Consistent marginals for the spin-½ XXZ J₁–J₂ chain

Each site n ∈ ℤ has a spin Sₙ of length ½ (ħ = 1), and

H = Σₙ [SˣₙSˣₙ₊₁ + SʸₙSʸₙ₊₁ + 0.5 SᶻₙSᶻₙ₊₁ + 2 (SˣₙSˣₙ₊₂ + SʸₙSʸₙ₊₂) + SᶻₙSᶻₙ₊₂].

Bound the ground-state energy per site, e, by requiring a cluster's density matrix to look translation invariant.

Gaps and percentages come from the printed, rounded numbers, unless stated otherwise.

On S₁…S₅, sharing each term equally among its copies gives

K = (1/4) (Sˣ₁Sˣ₂ + Sʸ₁Sʸ₂ + Sˣ₂Sˣ₃ + Sʸ₂Sʸ₃ + Sˣ₃Sˣ₄ + Sʸ₃Sʸ₄ + Sˣ₄Sˣ₅ + Sʸ₄Sʸ₅) + (1/8) (Sᶻ₁Sᶻ₂ + Sᶻ₂Sᶻ₃ + Sᶻ₃Sᶻ₄ + Sᶻ₄Sᶻ₅) + (2/3) (Sˣ₁Sˣ₃ + Sʸ₁Sʸ₃ + Sˣ₂Sˣ₄ + Sʸ₂Sʸ₄ + Sˣ₃Sˣ₅ + Sʸ₃Sʸ₅) + (1/3) (Sᶻ₁Sᶻ₃ + Sᶻ₂Sᶻ₄ + Sᶻ₃Sᶻ₅),

whose translates add up to H. The sectors of K begin at −0.9905 for total Sᶻ = ±½ (10 states), −0.458 for ±3/2 (5) and 0.375 for ±5/2 (1). So e ≥ −0.991 (bounds are verified and rounded outwards). Averaged over translations, the true state has the same reduced density matrix (marginal) on S₁…S₄ and S₂…S₅, and minimizing ⟨K⟩ under that condition raises the bound to −0.855. To see what matters, each row below requires one more operator to have the same mean on all its copies in the cluster. Each was picked for its gain and simplicity, from up to 13 tried at that step.

operator | copies' means in the previous optimal density matrix | e ≥ | part of the full gain so far | lost if only this row is dropped (from unrounded values)
SˣₙSˣₙ₊₂ + SʸₙSʸₙ₊₂ | −0.34, −0.49, −0.34 | −0.895 | 71% | 31%
SᶻₙSᶻₙ₊₂ | −0.14, −0.24, −0.14 | −0.875 | 85% | 24%
SˣₙSˣₙ₊₁ + SʸₙSʸₙ₊₁ | −0.10, 0.02, 0.02, −0.10 | −0.861 | 96% | 7%
SᶻₙSᶻₙ₊₁ | −0.046, 0.003, 0.003, −0.046 | −0.855 | 100% | 4%

The multipliers of these conditions add terms that cancel between translates. Rounded, they give the certificate

K′ = 0.19 (Sˣ₁Sˣ₂ + Sʸ₁Sʸ₂) + 0.31 (Sˣ₂Sˣ₃ + Sʸ₂Sʸ₃) + 0.31 (Sˣ₃Sˣ₄ + Sʸ₃Sʸ₄) + 0.19 (Sˣ₄Sˣ₅ + Sʸ₄Sʸ₅) + 0.06 Sᶻ₁Sᶻ₂ + 0.19 Sᶻ₂Sᶻ₃ + 0.19 Sᶻ₃Sᶻ₄ + 0.06 Sᶻ₄Sᶻ₅ + Sˣ₁Sˣ₃ + Sʸ₁Sʸ₃ + Sˣ₃Sˣ₅ + Sʸ₃Sʸ₅ + 0.5 Sᶻ₁Sᶻ₃ + 0.5 Sᶻ₃Sᶻ₅.

The sectors of K′ begin at −0.862 for total Sᶻ = ±½, −0.859 for ±3/2 and 0.375 for ±5/2. So e ≥ −0.862. The last row's −0.855 uses the multipliers before rounding, in a separate certificate.

Matrix-product states of bond dimension χ give e ≤ −0.626 (χ = 2), −0.738 (χ = 4), −0.751 (χ = 8), −0.757 (χ = 16) and −0.759 (χ = 32). The best product state found has −0.516, so the correlation energy is about 0.243. The table's three lower bounds impose no condition, equal means for the terms of H, and equal marginals. The gap from the third to −0.759 is given relative to the correlation energy.

cluster | states | no condition | terms of H | marginals | gap | time
S₁S₂S₃ | 8 | −1.25 | −1.25 | −1.25 | 202% | 0.03 s
S₁…S₄ | 16 | −1.263 | −1.25 | −1.25 | 202% | 0.04 s
S₁…S₅ | 32 | −0.991 | −0.855 | −0.855 | 40% | 0.05 s
S₁…S₆ | 64 | −0.927 | −0.854 | −0.854 | 39% | 0.07 s
S₁…S₇ | 128 | −0.889 | −0.849 | −0.848 | 37% | 0.1 s
S₁…S₈ | 256 | −0.918 | −0.849 | −0.848 | 37% | 1 s

Hence −0.848 ≤ e ≤ −0.759. The lower bound comes from the marginals on S₁…S₈, by a separate certificate that is not printed. On S₁…S₈, operators outside H close 1% of the gap left at −0.849.

uncertified mean | optimum on 5 spins | on 8 | trial state
SˣₙSˣₙ₊₁ + SʸₙSʸₙ₊₁ | −0.021 | −0.008 | −0.019
SᶻₙSᶻₙ₊₁ | −0.009 | −0.004 | −0.009
SˣₙSˣₙ₊₂ + SʸₙSʸₙ₊₂ | −0.342 | −0.346 | −0.306
SᶻₙSᶻₙ₊₂ | −0.144 | −0.146 | −0.123

The optimum has entropy 2.19 bits on S₁…S₅ but 2.40 on S₁…S₄, a drop that no translation-invariant state can have. On S₁…S₈ the drop is 1.0 bits.

With coefficient g on O = SᶻₙSᶻₙ₊₂, equal marginals within S₁…S₇ and freshly optimized trial states with χ ≤ 16 give:

g | e ≥ | e ≤ | product state | gap | ⟨O⟩ at the optimum | in the trial state
0.25 | −0.745 | −0.672 | −0.516 | 47% | −0.130 | −0.104
0.5 | −0.778 | −0.699 | −0.516 | 43% | −0.135 | −0.111
1 | −0.848 | −0.757 | −0.516 | 38% | −0.146 | −0.123
1.5 | −0.924 | −0.821 | −0.516 | 34% | −0.157 | −0.134
2 | −1.005 | −0.891 | −0.516 | 30% | −0.166 | −0.148